7 repelling beads joined by 10 springs

Classical beads a to g move in a plane. Each of the springs ab, ac, ae, bc, be, cd, de, df, dg, fg has the energy r²/2, and each of the 21 pairs of beads adds 1/r, r being their distance. Springs can cross. Enclose the lowest energy E₀.

Bounds are rounded outwards (lower ones down, upper ones up), the best c down, and energies in other dimensions up. Unless stated otherwise, gaps come from the printed bounds.

For any w > 0, 1/r ≥ m(w) − wr²/2 with m = (3/2)w^(1/3), and equality at w = 1/r³. Giving each pair a weight w leaves Σ m(w) plus a quadratic form in the positions, with the matrix Ω = L − L(w), where L is the springs' graph Laplacian and L(w) that of the weights. So Ω ⪰ 0 proves E₀ ≥ Σ m(w).

Equal weights. The degrees are 3, 3, 3, 4, 3, 2, 2, and det(λ − L) = λ(λ − 3)²(λ − 4)(λ³ − 10λ² + 27λ − 14). Its lowest nonzero root, 0.6766, must cover the eigenvalue 7w of L(w), so w = 0.09665 (rounded down) and E₀ ≥ 14.45.

Paths. There are 10, 7, 4 pairs at graph distances D = 1, 2, 3. Try w = c/D³. By Cauchy–Schwarz a pair's r² is at most D times the sum of r² along a shortest path, so it loads each spring there by c/D², shared equally among such paths. The loads, divided by c, are
cd de: 1 + (10/3)/4 + 2/9 = 2.0556
df dg: 1 + 2/4 + 2/9 = 1.7222
ac ae bc be: 1 + (5/6)/4 + 1/9 = 1.3194
ab fg: 1
Loads up to 1 keep Ω ⪰ 0, so c ≈ 0.4865. The unrounded c gives m ≈ 1.1797, 0.5899, 0.3932 and E₀ ≥ 17.49. Testing Ω directly allows c = 0.5721, for 18.47.

Free weights. E is convex in the Gram matrix of the beads, so its minimum in 6 dimensions is easy to find, and its unrounded distances give the best w, here rounded down.
pairs | D | r | w | m | r in 2D
ab | 1 | 0.946 | 1.18 | 1.5851 | 0.85
ac ae bc be | 1 | 1.110 | 0.73 | 1.3506 | 0.94–1.35
cd de | 1 | 1.365 | 0.393 | 1.0987 | 1.34
df dg | 1 | 1.220 | 0.55 | 1.2290 | 1.22
fg | 1 | 0.961 | 1.12 | 1.5577 | 0.96
ad bd | 2 | 2.052 | 0.115 | 0.7294 | 2.19
ce | 2 | 1.255 | 0.506 | 1.1953 | 1.11
cf cg ef eg | 2 | 2.464 | 0.0668 | 0.6086 | 2.34–2.55
af ag bf bg | 3 | 3.190 | 0.0307 | 0.4697 | 3.27–3.39
Ω has the diagonal 0.184, 0.184, 0.507, 1.884, 0.507, 0.135, 0.135, and exact elimination finds only the positive pivots 0.184, 0.007, 0.106, 0.02, 0.001, 0.008. So E₀ ≥ 20.16. Weights of 14 digits (<0.01 s) give 20.18, and with the best of 150 descents in 2D,
20.18 ≤ E₀ ≤ 20.43.

Relative to the upper bound, the gap is 29% with equal weights, 14% with paths, 9.6% with the best c and 1.2% with free weights. The relaxed optimum spans 4 dimensions (numerically), with Σx² = 10.9, 0.787, 0.462, 0.448 along its principal axes. The trial has Σx² = 11.8, 1.43. Of the gap, from unrounded values, 3.3% is the quadratic form Ω, and the tangents lose 96.7%, led by the rows of ac (74.9%), ab (7.7%) and ce (7.2%). The best energies found in 1D (22.64) and in 3D (20.19) obey the same bound.